Laser alignment of 1,3-dioxol-2-one at 20 GW/cm²

Treat 1,3-dioxol-2-one (SMILES O=c1occo1) as a rigid rotor with polarizabilities 8.31, 6.61 and 4.27 Å³ along its principal axes of inertia a, b and c (B3LYP/def2-SVPD), in a linearly polarized, nonresonant laser. With no angular momentum about the polarization, a state is a function of the polarization's direction n = (x, y, z) in that frame. In GHz, with L = −i n×∇ on the unit sphere, rounded rotational constants, a coupling of 0.3163 per Å³·GW/cm² and an isotropic shift dropped,

H = 9.4 L_x² + 4.18 L_y² + 2.89 L_z² − 25.6x² − 14.8y².

Ignoring nuclear spin, bound the ground level E, the distance δ to the lowest level that is odd under n → −n, and the alignment ⟨x²⟩. All claims are about this model, not about experiment.

Bounds, including derived ones, are rounded outwards (lower ones down, upper ones up). Percentages come from the printed numbers.

Write X = x², Y = y² and Z = z², so that X + Y + Z = 1. Since ‖(iL_x − w·yz)ψ‖² ≥ 0, L_x² ≥ w(Z − Y) − w²YZ for any real w, and cyclically for the other axes. The choices w = (−0.397, 1.7, −1.33) give

9.4 L_x² ≥ −3.7318(Z − Y) − 1.4815246YZ,
4.18 L_y² ≥ 7.106(X − Z) − 12.0802ZX,
2.89 L_z² ≥ −3.8437(Y − X) − 5.112121XY,

so H ≥ U ≈ −14.6503X − 14.9119Y − 10.8378Z − 1.4815YZ − 12.0802ZX − 5.1121XY. A quadratic on a triangle is lowest at a corner, or at a stationary point of an edge or of the inside. The corners give −14.6503, −14.9119 and −10.8378, and the stationary points −16.0649 at (0.658, 0, 0.342) and −16.0625 at (0.474, 0.526, 0). Hence E ≥ −16.065, where the potential alone gives −25.6.

The table shows what each square is worth, with the other w's optimized again. If the w's add to zero, U is the local energy of the exponential of a quadratic form, as in Barta's method. Slack is the distance to the best upper bound below, −15.139761708, relative to the zero-point energy 10.5.

choice | bound | slack
all three free | −16.065 | 8.8%
sum zero: (−0.388, 1.7, −1.312) | −16.071 | 8.9%
without 9.4 L_x² | −16.68 | 15%
without 4.18 L_y² | −18.83 | 35%
without 2.89 L_z² | −17.61 | 24%

Here the third free parameter gains almost nothing over Barta's form.

From above, a constant has energy −40.4/3, so E ≤ −13.466, too high by 16% of the zero-point energy. To converge, keep the spherical harmonics of one parity up to degree J (Ritz's upper bound), and among the rest replace the potential by −25.6. That lowers H and leaves only degree J + 2 coupled, while higher degrees lie above 2.89(J + 4)(J + 5) − 25.6.

J (even, odd) | E | odd level | δ | time
0, 1 | [−16.2, −13.4] | [−12.10, −11.24] | [1.3, 5.0] | 9 ms
2, 3 | [−15.144, −15.114] | [−11.8961, −11.8919] | [3.217, 3.253] | 10 ms
4, 5 | [−15.139766, −15.139704] | [−11.8957098, −11.8957049] | [3.24399, 3.24407] | 10 ms
6, 7 | [−15.139761748, −15.139761708] | [−11.895709480, −11.895709476] | [3.24405, 3.24406] | 20 ms

This passes the three squares at J = 2. Without the laser δ would be 7.07, so it is now 0.46 of that. E is concave in the coefficient 25.6 of −x², with slope −⟨x²⟩. It is at least −14.99055 at 25.3 and −15.28989 at 25.9, and at most −15.13976 midway. So (−14.99055 + 15.13976)/0.3 ≤ ⟨x²⟩ ≤ (−15.13976 + 15.28989)/0.3, and the a axis of 1,3-dioxol-2-one has 0.4973 ≤ ⟨x²⟩ ≤ 0.5005. The last Ritz state has means (0.499, 0.272, 0.23) for (X, Y, Z), uncertified.

Gaps and ratios use the printed bounds unless stated. Intermediate decimals and uncertified values are each rounded from full precision.